Four estimates tested against bounds for the spin-3/2 XXZ model on an open chain of four sites

The bonds ⟨ij⟩ are 1–2, 2–3, 3–4. H = Σ J [SᵢˣSⱼˣ + SᵢʸSⱼʸ + Δ SᵢᶻSⱼᶻ], in the sector whose total Sᶻ is N below its maximum. On which side of the lowest eigenvalue E₀ do the usual estimates from three moments of a state φ fall?
  (a) N = 2; J = 4; Δ = −2; φ is built from a configuration of lowest energy
  (b) N = 2; J = 4; Δ = −1/2; φ is built from a configuration of lowest energy

Bounds are rounded outwards (lower ones down, upper ones up), while estimates and Ritz values are rounded to the nearest. Percentages come from the rounded numbers as printed.

(a) Turn sites 1 and 3 by π about z, which reverses the sign of the transverse terms (Marshall). Label each site by its number m of steps down from Sᶻ = 3/2, and write each coefficient as ψ times the root of the product of the binomial coefficients C(3, m). No off-diagonal element is positive, so by Perron–Frobenius some ground state is nonnegative and has every symmetry. Up to the site permutation (1 4)(2 3), the amplitudes (with their weights) are ψ₁ on 2000 (6), ψ₂ on 1100 (18), ψ₃ on 1010 (18), ψ₄ on 1001 (9), ψ₅ on 0200 (6), ψ₆ on 0110 (9). The weight w counts the configurations that share an amplitude, times that product. H is symmetric for the squared norm Σ wψ², and ⟨H⟩ = Σ wψ(Hψ)/Σ wψ². On the amplitudes, H acts as
  (Hψ)₁ = −30ψ₁ − 12ψ₂
  (Hψ)₂ = −4ψ₁ − 26ψ₂ − 6ψ₃ − 4ψ₅
  (Hψ)₃ = −6ψ₂ − 18ψ₃ − 6ψ₄ − 6ψ₆
  (Hψ)₄ = −12ψ₃ − 30ψ₄
  (Hψ)₅ = −12ψ₂ − 6ψ₅ − 12ψ₆
  (Hψ)₆ = −12ψ₃ − 8ψ₅ − 14ψ₆

φ = (1, 0, 0, 0, 0, 0) has Hφ = (−30, −4, 0, 0, 0, 0) and H²φ = (948, 224, 24, 0, 48, 0). Its means of H, H² and H³ are −180/6, 5688/6, −186768/6, so its energy is η = −30, with variance σ² = 48 and third central moment κ = 192. In the span of φ and Hφ, the Ritz values are η + y ± √(y² + σ²) with y = κ/(2σ²), here −28 ± √(4 + 48) ≈ −35.211, −20.789, and φ's squared overlap with the lower state is p = [1 + y/√(y² + σ²)]/2 ≈ 0.639.

For any positive ψ, the lowest level is a weighted average of the entry-by-entry ratios Hψ/ψ, as the overlap of ψ with that nonnegative ground state shows. So the least ratio is a lower bound (Barta), while ⟨H⟩ is an upper bound. ψ = (57, 41, 32, 45, 24, 24) gives Hψ = (−2202, −1582, −1236, −1734, −924, −912), with ratios of about −38.63, −38.59, −38.625, −38.53, −38.5, −38. The least gives E₀ ≥ −734/19 ≥ −38.6316, and ⟨H⟩ = (−753084 − 1167516 − 711936 − 702270 − 133056 − 196992)/(19494 + 30258 + 18432 + 18225 + 3456 + 5184) ≤ −38.5575.

Hence −38.6316 ≤ E₀ ≤ −38.5575, a gap of 0.87% of the trial energy's depth below the best unsymmetrized configuration (at −30). Numerically (uncertified) E₀ ≈ −38.5586, so the lower bound has 99% of the slack.

Set against that enclosure, the estimates from φ (with the Ritz values and p unrounded) are
  Weinstein, η − σ: −36.928, above E₀
  Temple, η − σ²/(β − η) with the upper Ritz value for β: −35.211, above E₀
  Davidson, which multiplies the lower Ritz value's gain on η by 2 − p: −37.094, above E₀
  connected moments, η − σ⁴/κ: −42.000, below E₀
Temple's formula has returned the lower Ritz value, an upper bound: it needs a β that is at most the second level. Weinstein's interval η ± σ always holds some level, but here not the lowest.

(b) Now
  (Hψ)₁ = −(15/2)ψ₁ − 12ψ₂
  (Hψ)₂ = −4ψ₁ − (13/2)ψ₂ − 6ψ₃ − 4ψ₅
  (Hψ)₃ = −6ψ₂ − (9/2)ψ₃ − 6ψ₄ − 6ψ₆
  (Hψ)₄ = −12ψ₃ − (15/2)ψ₄
  (Hψ)₅ = −12ψ₂ − (3/2)ψ₅ − 12ψ₆
  (Hψ)₆ = −12ψ₃ − 8ψ₅ − (7/2)ψ₆

φ = (1, 0, 0, 0, 0, 0) has Hφ = (−15/2, −4, 0, 0, 0, 0) and H²φ = (417/4, 56, 24, 0, 48, 0). Its means of H, H² and H³ are −45/6, (1251/2)/6, (−34893/4)/6, so η = −15/2, with σ² = 48 and κ = 48. The Ritz values are −7 ± √(1/4 + 48) ≈ −13.946, −0.054, and p ≈ 0.536.

ψ = (37, 44, 49, 41, 60, 58) gives Hψ = (−1611/2, −968, −2157/2, −1791/2, −1314, −1271), with ratios of about −21.77, −22, −22.01, −21.84, −21.9, −21.91. The least gives E₀ ≥ −2157/98 ≥ −22.0103, and ⟨H⟩ = (−178821 − 766656 − 951237 − 660879/2 − 473040 − 663462)/(8214 + 34848 + 43218 + 15129 + 21600 + 30276) ≤ −21.9438.

Hence −22.0103 ≤ E₀ ≤ −21.9438, a gap of 0.46% of the trial energy's depth below the best unsymmetrized configuration (at −15/2). Numerically E₀ ≈ −21.9440, so the lower bound has over 99% of the slack.

Set against that enclosure, the estimates from φ (with the Ritz values and p unrounded) are
  Weinstein: −14.428, above E₀
  Temple: −13.946, above E₀
  Davidson: −16.937, above E₀
  connected moments: −55.500, below E₀